Stability against breakup of a negative biexciton with hole mass 1 and electron mass 2 in a plane

Five point charges move in a continuous plane, with H = Σ pᵢ²/2mᵢ + Σᵢ<ⱼ qᵢqⱼ/rᵢⱼ and ħ = 1. Particles 1 to 5 have charges −1, −1, −1, +1, +1 and masses 2, 2, 2, 1, 1. E is the bottom of the spectrum, at zero total momentum. No exclusion principle is imposed, as if identical particles were bosons or all had different internal states. Labels such as 14 name groups of particles. Is there a bound state, and by how much?

All bounds are rounded outwards (lower ones down, upper ones up). Percentages come from the printed numbers and, except the first trial function's, are rounded down.

By the HVZ theorem the continuum starts at the lowest breakup into two fragments. A trial energy proves binding only against lower bounds on those. A fragment with no attraction counts as 0, and a pair with attraction −g/r and ν = 1/mᵢ + 1/mⱼ has −2g²/ν. Triples are bounded below by a verified local energy (Barta) or by their pairs, and quadruples by a splitting into triples. Upper bounds come from Gaussians or from their own breakups. Rounded outwards:
14, 15, 24, 25, 34, 35: g = 1, ν = 1.5, energy [−1.3334, −1.3333]
124, 125, 134, 135, 234, 235: [−1.5287, −1.5181], at least 13% below its pair 14
145, 245, 345: [−1.4961, −1.4861], at least 11% below its pair 14
1234, 1235: [−2.0364, −1.5181]
1245, 1345, 2345: [−3.4667, −2.9428]

The breakups, up to symmetry, are:
fragments | their charges | energy
1245 + 3 | 0, −1 | [−3.4667, −2.9428]
124 + 35 | −1, 0 | [−2.8621, −2.8514]
1234 + 5 | −2, +1 | [−2.0364, −1.5181]
145 + 23 | +1, −2 | [−1.4961, −1.4861]
123 + 45 | −3, +2 | 0
The lowest is 1245 + 3.

A first trial function is exp(−Σ aᵢⱼrᵢⱼ²), with a₁₄ = a₁₅ = a₂₄ = a₂₅ = a₃₄ = a₃₅ = 0.19 and the rest zero. Its kinetic energy is Σaν ≈ (6 × 0.19 × 1.5) ≈ 1.71. Each ⟨1/r⟩ is √(2π/Ω), where Ω is the pair's resistance in a network of conductances aᵢⱼ: Ω₁₂ = Ω₁₃ = Ω₂₃ = 5.263, Ω₁₄ = Ω₁₅ = Ω₂₄ = Ω₂₅ = Ω₃₄ = Ω₃₅ = 3.509, Ω₄₅ = 3.509. The potential energy is 3 × 1.093 − 6 × 1.338 + 1.338 ≈ −3.41. The total, about −1.70, is 51% short of −3.4667.

Sums of such Gaussians, symmetrized and with every aᵢⱼ locally optimized as a random search adds terms, under a growing cap on their widths, give in ball arithmetic the upper bounds U. Margins are relative, and rounded down.
Gaussians | U | margin below −3.4667 | below −2.9428 (no proof) | seconds
1 | −2.68 | −22.7% | −8.94% | 0.04
4 | −3.19 | −7.99% | 8.40% | 0.1
12 | −3.30 | −4.81% | 12.1% | 0.8
35 | −3.3373 | −3.74% | 13.4% | 2.5
100 | −3.3414 | −3.62% | 13.5% | 9.4
300 | −3.3418 | −3.61% | 13.5% | 74

The best U is 0.40 below the fragments' own upper bound, but two upper bounds prove nothing. Binding stays unproved until 1245 + 3 can be shown to lie above −3.3418. A separate splitting of H into triples gives E ≥ −5.000, so the binding energy is at most 2.06.

In the last trial state (⟨1/r⟩ is rounded so as to raise the energy, and ⟨r⟩ is uncertified):
pairs | qᵢqⱼ | ⟨1/r⟩ | ⟨r⟩ | ⟨r⟩ of the pair alone
12, 13, 23 | +1 | 1.0026 | 1.46 | –
14, 15, 24, 25, 34, 35 | −1 | 1.8164 | 1.14 | 0.750
45 | +1 | 1.2071 | 1.29 | –